Moments of a positive wave function for a sextic potential in two dimensions

(a) A particle in two dimensions has H = −∇² + V with V = r⁶/4 − r⁴ − 4r² (ħ²/2m = 1). E₀ is its lowest energy with angular momentum ℓ = 2. Enclose E₀ by the method of Handy and Bessis, with no trial state.
(b) As in (a), with V = r⁶/4 − r⁴ − 6r².

Bounds are rounded outwards (lower ones down, upper ones up). Gaps and percentages come from the rounded numbers as printed.

(a) Writing ψ = r²e^(2iθ)f(r) makes f a radial function in 6 dimensions, with ∇²f = f″ + 5f′/r and weight r⁵.

The lowest eigenfunction f is positive, so μₙ = (r²ⁿ e^(r²/2 − r⁴/8), f) are moments of a positive measure; set μ₀ = 1. Moving H onto the test function gives Eμₙ = (H(r²ⁿ e^(r²/2 − r⁴/8)), f), which fixes each next moment.

Eμ₀ = −6μ₀ − μ₁ gives μ₁ = −E − 6. Now μ₁ ≥ 0, that is E ≤ −6.

Eμ₁ = −12μ₀ − 10μ₁ + μ₂ gives μ₂ = −E² − 16E − 48. By Cauchy–Schwarz, μ₀μ₂ − μ₁² ≥ 0, that is −E² − 14E − 42 ≥ 0. Its real zeros are near −9.6458 and −4.35. It is negative for E ≤ −9.65, so E₀ > −9.65.

Eμ₂ = −32μ₁ − 14μ₂ + 3μ₃ gives μ₃ = (−E³ − 30E² − 304E − 864)/3. By Cauchy–Schwarz, μ₁μ₃ − μ₂² ≥ 0, that is −E⁴ − 30E³ − 286E² − 960E − 864 ≥ 0. Its real zeros are near −14.8, −9.4044, −4.42 and −1.41. It is negative on [−9.4, −6], so E₀ < −9.4.

So −9.650 ≤ E₀ ≤ −9.400, a gap of 3.9% of the height above the bottom of the well (6.48). Numerically (uncertified) E₀ ≈ −9.5157. On the same scale the lower bound misses it by 2.1%, and the upper bounds −6.000 and −9.400 by 54% and 1.8%.

(b) Eμ₀ = −6μ₀ − 3μ₁ gives μ₁ = (−E − 6)/3. Now μ₁ ≥ 0, that is E ≤ −6.

Eμ₁ = −12μ₀ − 10μ₁ − μ₂ gives μ₂ = (E² + 16E + 24)/3. By Cauchy–Schwarz, μ₀μ₂ − μ₁² ≥ 0, that is E² + 18E + 18 ≥ 0. Its real zeros are near −16.9373 and −1.06. It is negative on [−16.93, −6], so E₀ < −16.93.

Eμ₂ = −32μ₁ − 14μ₂ + μ₃ gives μ₃ = (E³ + 30E² + 216E + 144)/3. By Cauchy–Schwarz, μ₁μ₃ − μ₂² ≥ 0, that is −E⁴ − 34E³ − 350E² − 1104E − 720 ≥ 0. Its real zeros are near −17.37838, −11.7, −4.05 and −0.875. It is negative for E ≤ −17.379, so E₀ > −17.379.

Eμ₃ = −60μ₂ − 18μ₃ + 3μ₄ gives μ₄ = (E⁴ + 48E³ + 816E² + 4992E + 4032)/9. By Cauchy–Schwarz, μ₂μ₄ − μ₃² ≥ 0, that is −E⁶ − 58E⁵ − 1194E⁴ − 10272E³ − 31200E² − 1152E + 17280 ≥ 0. Its real zeros are near −22.4, −17.26576, −11.4, −6.69, −0.893 and 0.655. It is negative on [−17.265, −16.93], so E₀ < −17.265.

So −17.379 ≤ E₀ ≤ −17.265, a gap of 1.6% of the height above the bottom of the well (7.16). Numerically (uncertified) E₀ ≈ −17.3101. On the same scale the lower bound misses it by 0.96%, and the upper bounds −6.000, −16.930 and −17.265 by 158%, 5.3% and 0.63%.